A local average in the hard-core lattice gas on the sodalite net

The infinite sodalite net has sites A to F in each cell (x,y,z). The bonds are A–B, A–C, A–D(1,0,0), A–E(0,0,−1), B–C(0,1,0), B–D, B–F(0,0,−1), C–E, C–F(1,0,0), D–E(0,1,0), D–F, E–F and their translates, where a bare letter means cell 0. Each site holds n = 0 or 1 particles. The Boltzmann weight has a factor (1 − nᵢnⱼ) for each bond and (1/2)^nᵢ for each site. Bound ⟨nᵢ⟩ on site B, averaged over the lattice's symmetries, in any periodic Gibbs state.

Bounds are rounded outwards (lower ones down, upper ones up), and the gaps between them come from the printed numbers.

Averaging over lattice symmetries keeps a state Gibbs. In a Gibbs state any finite set of free sites has Boltzmann probabilities given its boundary (the Dobrushin–Lanford–Ruelle equations), but the boundary's distribution is unknown. So any quantity's average lies between its least and greatest conditional mean, and terms that average to zero by symmetry may be added to it first. The tables give these conditional means, with one boundary state for each distinct row of means, and in each ⟨X⟩ is the wanted average. Boundary states that break an exclusion, or leave the free sites no allowed state, cannot occur and are left out.

Let site 0 = A be free, with the boundary 1 = B, 2 = C, 3 = D(1,0,0), 4 = E(0,0,−1). Take X = n₀ and Y = (n₁ + n₂ + n₃ + n₄)/4. By symmetry ⟨X⟩ = ⟨Y⟩.
boundary | odds 0:1 | X | Y | X − (4/7)(X − Y) | X − (1/4)(X − Y)
0000 | 2:1 | 1/3 | 0 | 1/7 | 1/4
0001 | 1:0 | 0 | 1/4 | 1/7 | 0.063
0011 | 1:0 | 0 | 1/2 | 0.286 | 0.125
0111 | 1:0 | 0 | 3/4 | 0.429 | 0.188
1111 | 1:0 | 0 | 1 | 0.571 | 1/4
X − (4/7)(X − Y) is least at 0000 and 0001, so ⟨X⟩ ≥ 1/7. X − (1/4)(X − Y) is greatest at 0000 and 1111, so ⟨X⟩ ≤ 1/4.

Let sites 0 = A and 1 = B be free, with the boundary 2 = C, 3 = D(1,0,0), 4 = E(0,0,−1), 5 = C(0,1,0), 6 = D, 7 = F(0,0,−1). Take X = (n₀ + n₁)/2, Y = (n₂ + n₃ + n₄ + n₅ + n₆ + n₇)/6, V = (n₀n₅ + n₀n₆ + n₁n₂ + n₁n₃)/4 and W = (n₂n₄ + n₃n₄ + n₅n₇ + n₆n₇)/4. By symmetry ⟨X⟩ = ⟨Y⟩ and ⟨V⟩ = ⟨W⟩.
boundary | odds 00:01:10 | X | Y | V | W | X − (3/7)(X − Y) − (2/7)(V − W) | X − (3/17)(X − Y) + (1/16)(V − W)
000000 | 2:1:1 | 1/4 | 0 | 0 | 0 | 1/7 | 0.206
000001 | 2:0:1 | 1/6 | 1/6 | 0 | 0 | 0.167 | 0.167
000010 | 2:0:1 | 1/6 | 1/6 | 1/12 | 0 | 1/7 | 0.172
000011 | 2:0:1 | 1/6 | 1/3 | 1/12 | 1/4 | 0.286 | 0.186
000110 | 2:0:1 | 1/6 | 1/3 | 1/6 | 0 | 0.190 | 337/1632
000111 | 2:0:1 | 1/6 | 1/2 | 1/6 | 1/2 | 0.405 | 0.205
001010 | 1:0:0 | 0 | 1/3 | 0 | 0 | 1/7 | 0.059
001110 | 1:0:0 | 0 | 1/2 | 0 | 0 | 0.214 | 0.088
010011 | 1:0:0 | 0 | 1/2 | 0 | 1/4 | 0.286 | 0.073
010111 | 1:0:0 | 0 | 2/3 | 0 | 1/2 | 0.429 | 0.086
011110 | 1:0:0 | 0 | 2/3 | 0 | 1/4 | 0.357 | 0.102
110110 | 1:0:0 | 0 | 2/3 | 0 | 0 | 0.286 | 0.118
110111 | 1:0:0 | 0 | 5/6 | 0 | 1/2 | 0.500 | 0.116
X − (3/7)(X − Y) − (2/7)(V − W) is least at 000000, 000010 and 001010, so ⟨X⟩ ≥ 1/7. X − (3/17)(X − Y) + (1/16)(V − W) is greatest at 000110, so ⟨X⟩ ≤ 337/1632.

Let sites 0 = E(0,0,−1), 1 = A and 2 = B be free, with the boundary 3 = C(0,0,−1), 4 = D(0,−1,−1), 5 = F(0,0,−1), 6 = C, 7 = D(1,0,0), 8 = C(0,1,0), 9 = D. Take X = (n₀ + n₂)/2, Y = (n₁ + n₃ + n₄ + n₅ + n₆ + n₇ + n₈ + n₉)/8, V = n₁ and W = (n₆ + n₇)/2. By symmetry ⟨X⟩ = ⟨Y⟩, ⟨X⟩ = ⟨V⟩ and ⟨X⟩ = ⟨W⟩.
boundary | odds 000:001:010:100:101 | X | Y | V | W | X − (13/27)(X − V) − (8/27)(X − W) | X − (10/17)(X − V) − (2/23)(X − W)
0000000 | 4:2:2:2:1 | 3/11 | 1/44 | 2/11 | 0 | 4/27 | 0.196
0000001 | 2:0:1:1:0 | 1/8 | 5/32 | 1/4 | 0 | 4/27 | 0.188
0000011 | 2:0:1:1:0 | 1/8 | 9/32 | 1/4 | 0 | 4/27 | 0.188
0000100 | 4:2:0:2:1 | 1/3 | 1/8 | 0 | 1/2 | 0.222 | 0.152
0000101 | 2:0:0:1:0 | 1/6 | 1/4 | 0 | 1/2 | 0.185 | 0.098
0000111 | 2:0:0:1:0 | 1/6 | 3/8 | 0 | 1/2 | 0.185 | 0.098
0001100 | 4:2:0:2:1 | 1/3 | 1/4 | 0 | 1 | 0.370 | 0.195
0001101 | 2:0:0:1:0 | 1/6 | 3/8 | 0 | 1 | 0.333 | 0.141
0001111 | 2:0:0:1:0 | 1/6 | 1/2 | 0 | 1 | 0.333 | 0.141
0010000 | 2:0:1:0:0 | 0 | 1/6 | 1/3 | 0 | 0.160 | 10/51
0010001 | 2:0:1:0:0 | 0 | 7/24 | 1/3 | 0 | 0.160 | 10/51
0010011 | 2:0:1:0:0 | 0 | 5/12 | 1/3 | 0 | 0.160 | 10/51
0010100 | 1:0:0:0:0 | 0 | 1/4 | 0 | 1/2 | 4/27 | 0.043
0010101 | 1:0:0:0:0 | 0 | 3/8 | 0 | 1/2 | 4/27 | 0.043
0010111 | 1:0:0:0:0 | 0 | 1/2 | 0 | 1/2 | 4/27 | 0.043
0011100 | 1:0:0:0:0 | 0 | 3/8 | 0 | 1 | 0.296 | 0.087
0011101 | 1:0:0:0:0 | 0 | 1/2 | 0 | 1 | 0.296 | 0.087
0011111 | 1:0:0:0:0 | 0 | 5/8 | 0 | 1 | 0.296 | 0.087
0110011 | 2:0:1:0:0 | 0 | 13/24 | 1/3 | 0 | 0.160 | 10/51
0110111 | 1:0:0:0:0 | 0 | 5/8 | 0 | 1/2 | 4/27 | 0.043
0111111 | 1:0:0:0:0 | 0 | 3/4 | 0 | 1 | 0.296 | 0.087
1110011 | 2:0:1:0:0 | 0 | 2/3 | 1/3 | 0 | 0.160 | 10/51
1110111 | 1:0:0:0:0 | 0 | 3/4 | 0 | 1/2 | 4/27 | 0.043
1111111 | 1:0:0:0:0 | 0 | 7/8 | 0 | 1 | 0.296 | 0.087
X − (13/27)(X − V) − (8/27)(X − W) is least at 0000000, 0000001 and six other rows, so ⟨X⟩ ≥ 4/27. X − (10/17)(X − V) − (2/23)(X − W) is greatest at 0010000, 0010001 and three other rows, so ⟨X⟩ ≤ 10/51.

Using every such identity gives a linear program for the boundary states' probabilities. Each row below adds one set of free sites, which replaces any that it contains. Gaps are relative to |⟨nᵢ⟩|, which is 0.171 at the last row's midpoint.
region added | unknowns | ⟨nᵢ⟩ ≥ | ⟨nᵢ⟩ ≤ | gap | time
each single site | 6 | 0.142 | 0.250 | 63% | <0.01 s
A, B | 17 | 0.142 | 0.185 | 25% | 0.01 s
E(0,0,−1), A, B | 48 | 0.157 | 0.185 | 16% | 0.02 s
A, B, C | 126 | 0.165 | 0.185 | 12% | 0.07 s
E(0,0,−1), F(0,0,−1), A, B | 112 | 0.165 | 0.185 | 12% | 0.07 s
E(0,0,−1), A, B, C, D(1,0,0) | 196 | 0.167 | 0.185 | 11% | 0.1 s
C(−1,0,−1), D(0,0,−1), E(0,0,−1), F(0,0,−1), A, B | 576 | 0.1673 | 0.1749 | 4.4% | 1 s
A, C, D(1,0,0), E(1,0,0), F(1,0,0), A(1,0,1), B(1,0,1) | 570 | 0.1677 | 0.1749 | 4.2% | 0.6 s

In row 5, the range is [0.000, 0.215] from one region and its own symmetries alone, [0.149, 0.196] with identities between single sites and [0.162, 0.185] with those between pairs. The largest shifts, in total variation, that each neighbour alone can cause in a site's distribution sum to as much as 4×1/3 ≈ 1.33, so Dobrushin's criterion does not apply. With the weight (1/2)^(nᵢ) changed to w^(nᵢ), row 5 gives [0.106, 0.110] at w = 1/5, [0.139, 0.149] at w = 1/3, [0.183, 0.214] at w = 2/3 and [0.194, 0.234] at w = 4/5.